Counting the bound states of an algebraic well

In the continuum in three dimensions, H = −∇² + V(r) (ħ = 1, mass ½), with V(r) = −400/(1 + r)⁴. For E = 0, −20 and −70, limit the number N(ℓ) of levels below E with angular momentum ℓ, and the total Σ(2ℓ + 1)N(ℓ).

Limits and their constants are rounded outwards to the digits shown (lower ones down, upper ones up), before being turned into whole counts; bounds on q may have an extra margin. The tables' limits and the percentages come from the printed numbers.

In t = ln r, N(ℓ) counts the levels of −d²/dt² − q below −λ², where λ = ℓ + ½ and q = r²(E − V). At E = 0, q = 400r²/(1 + r)⁴, which peaks at r ≈ 1.0. As q ≤ 25.01 ≤ 5.5², only ℓ ≤ 4 can count (Hardy). Each nodal interval needs its own share of ∫q₊^p dt, where q₊ = max(q, 0) (Bargmann for p = 1, otherwise Glaser–Martin–Grosse–Thirring):
∫q₊ dt = 200/3 ≈ 66.667, times 1/2, gives N ≤ 33.34/λ
∫q₊² dt = 8000/7 ≈ 1142.9, times 3/16, gives N ≤ 214.3/λ³
∫q₊⁴ dt = 640000000/1287 ≈ 497280, times 945/8192, gives N ≤ 57370/λ⁷
∫√q₊ dt = 20, times 2/π, gives N ≤ 12.74, as V is monotonic (Calogero–Cohn)
Solvable wells in t, with y ∝ r^b, give both limits. Pöschl and Teller's c + Ay/(1 + y)² has ⌈(√(A + b²/4) − 2√(λ² − c))/b − ½⌉ levels. A negative count means none. Interval arithmetic proves:
(a) Aimed at ℓ = 3, y = r^(5/4) allows q ≥ −5.32 + 120y/(1 + y)², so N ≥ ⌈8.277 − 8√(λ² + 5.32)/5⌉.
(b) Aimed at ℓ = 0, y = r^(3/2) allows q ≥ −0.3 + 100y/(1 + y)², so N ≥ ⌈6.185 − 4√(λ² + 0.3)/3⌉.
(c) Aimed at ℓ = 0, y = r^(3/2) allows q ≤ 104y/(1 + y)², so N ≤ ⌈6.318 − 4λ/3⌉.
The table has the three integral limits that depend on λ, which are to be rounded down, and the lettered ones, which are to be rounded up. Then come the range that all the limits prove, Calogero and Cohn's included, and the true N from a validated node count.
ℓ | p=1 | p=2 | p=4 | (a) | (b) | (c) | proved | N
0 | 66.7 | 1720 | 7350000 | 4.50 | 5.19 | 5.66 | 6 | 6
1 | 22.3 | 63.5 | 3360 | 3.87 | 4.05 | 4.32 | 5 | 5
2 | 13.4 | 13.8 | 93.996 | 2.83 | 2.77 | 2.99 | 3 | 3
3 | 9.53 | 4.999 | 8.92 | 1.57 | 1.46 | 1.66 | 2 | 2
4 | 7.41 | 2.36 | 1.54 | 0.18 | 0.14 | 0.32 | 1 | 1
The total is exactly 6 + 15 + 15 + 14 + 9 = 59. For ℓ ≤ 4, Bargmann alone allows 323, and all the integrals 145. Numerically, as λ rises from ½, N drops at λ ≈ 0.8211, 1.6529, 2.4408, 3.1993, 3.9361 and 4.6562. These have Σλ ≈ 16.7064 and Σλ³ ≈ 214.286, which are 50% and 99.99% of their Lieb–Thirring limits, 33.34 and 214.3.

At E = −20, q = 400r²/(1 + r)⁴ − 20r², which peaks at r ≈ 0.55 and vanishes at 1.11. As q ≤ 14.92 ≤ 4.5², only ℓ ≤ 3 can count. The integrals are about 23.617, 248.71, 39270 and 8.8363, so N ≤ 11.81/λ, 46.64/λ³, 4531/λ⁷ and 5.63.
Morse's c + A(2y − y²) has ⌈(√A − √(λ² − c))/|b| − ½⌉ levels.
(a) Aimed at ℓ = 2, y = r/0.55 allows q ≥ −5.09 + 20(2y − y²), so N ≥ ⌈3.972 − √(λ² + 5.09)⌉.
(b) Aimed at ℓ = 0, y = (r/0.59)^(5/4) allows q ≥ −0.62 + 15(2y − y²), so N ≥ ⌈2.598 − 4√(λ² + 0.62)/5⌉.
(c) Aimed at ℓ = 2, y = (r/0.5)^(5/2) allows q ≤ 2.73 + 52y/(1 + y)², so N ≤ ⌈2.428 − 4√(λ² − 2.73)/5⌉ for λ² > 2.73.
(d) Aimed at ℓ = 0, y = (r/0.47)² allows q ≤ 0.07 + 64y/(1 + y)², so N ≤ ⌈3.532 − √(λ² − 0.07)⌉.
ℓ | p=1 | p=2 | p=4 | (a) | (b) | (c) | (d) | proved | N
0 | 23.7 | 374 | 580000 | 1.66 | 1.85 | none | 3.11 | 2–4 | 3
1 | 7.88 | 13.9 | 266 | 1.26 | 1.24 | none | 2.06 | 2–3 | 2
2 | 4.73 | 2.99 | 7.43 | 0.60 | 0.50 | 0.93 | 1.05 | 1 | 1
3 | 3.38 | 1.09 | 0.71 | −0.20 | −0.28 | −0.04 | 0.05 | 0 | 0
The total, 14, is bracketed by 2 + 6 + 5 = 13 and 4 + 9 + 5 = 18.

At E = −70, q = 400r²/(1 + r)⁴ − 70r², which peaks at r ≈ 0.31 and vanishes at 0.546. As q ≤ 6.33 ≤ 3.5², only ℓ ≤ 2 can count. The integrals are about 8.6383, 37.866, 1063.5 and 5.0962, so N ≤ 4.320/λ, 7.100/λ³, 122.7/λ⁷ and 3.25.
(a) Aimed at ℓ = 0, y = (r/0.33)^(3/2) allows q ≥ −0.08 + 6.1(2y − y²), so N ≥ ⌈1.146 − 2√(λ² + 0.08)/3⌉.
(b) Aimed at ℓ = 2, y = r/0.31 allows q ≤ 0.04 + 6.3(2y − y²), so N ≤ ⌈2.010 − √(λ² − 0.04)⌉.
(c) Aimed at ℓ = 0, y = (r/0.25)^(5/2) allows q ≤ 0.14 + 30y/(1 + y)², so N ≤ ⌈1.748 − 4√(λ² − 0.14)/5⌉.
ℓ | p=1 | p=2 | p=4 | (a) | (b) | (c) | proved | N
0 | 8.64 | 56.8 | 15800 | 0.76 | 1.56 | 1.49 | 1–2 | 1
1 | 2.88 | 2.11 | 7.19 | 0.12 | 0.53 | 0.59 | 1 | 1
2 | 1.73 | 0.46 | 0.21 | −0.54 | −0.48 | −0.22 | 0 | 0
The total, 4, is bracketed by 1 + 3 = 4 and 2 + 3 = 5.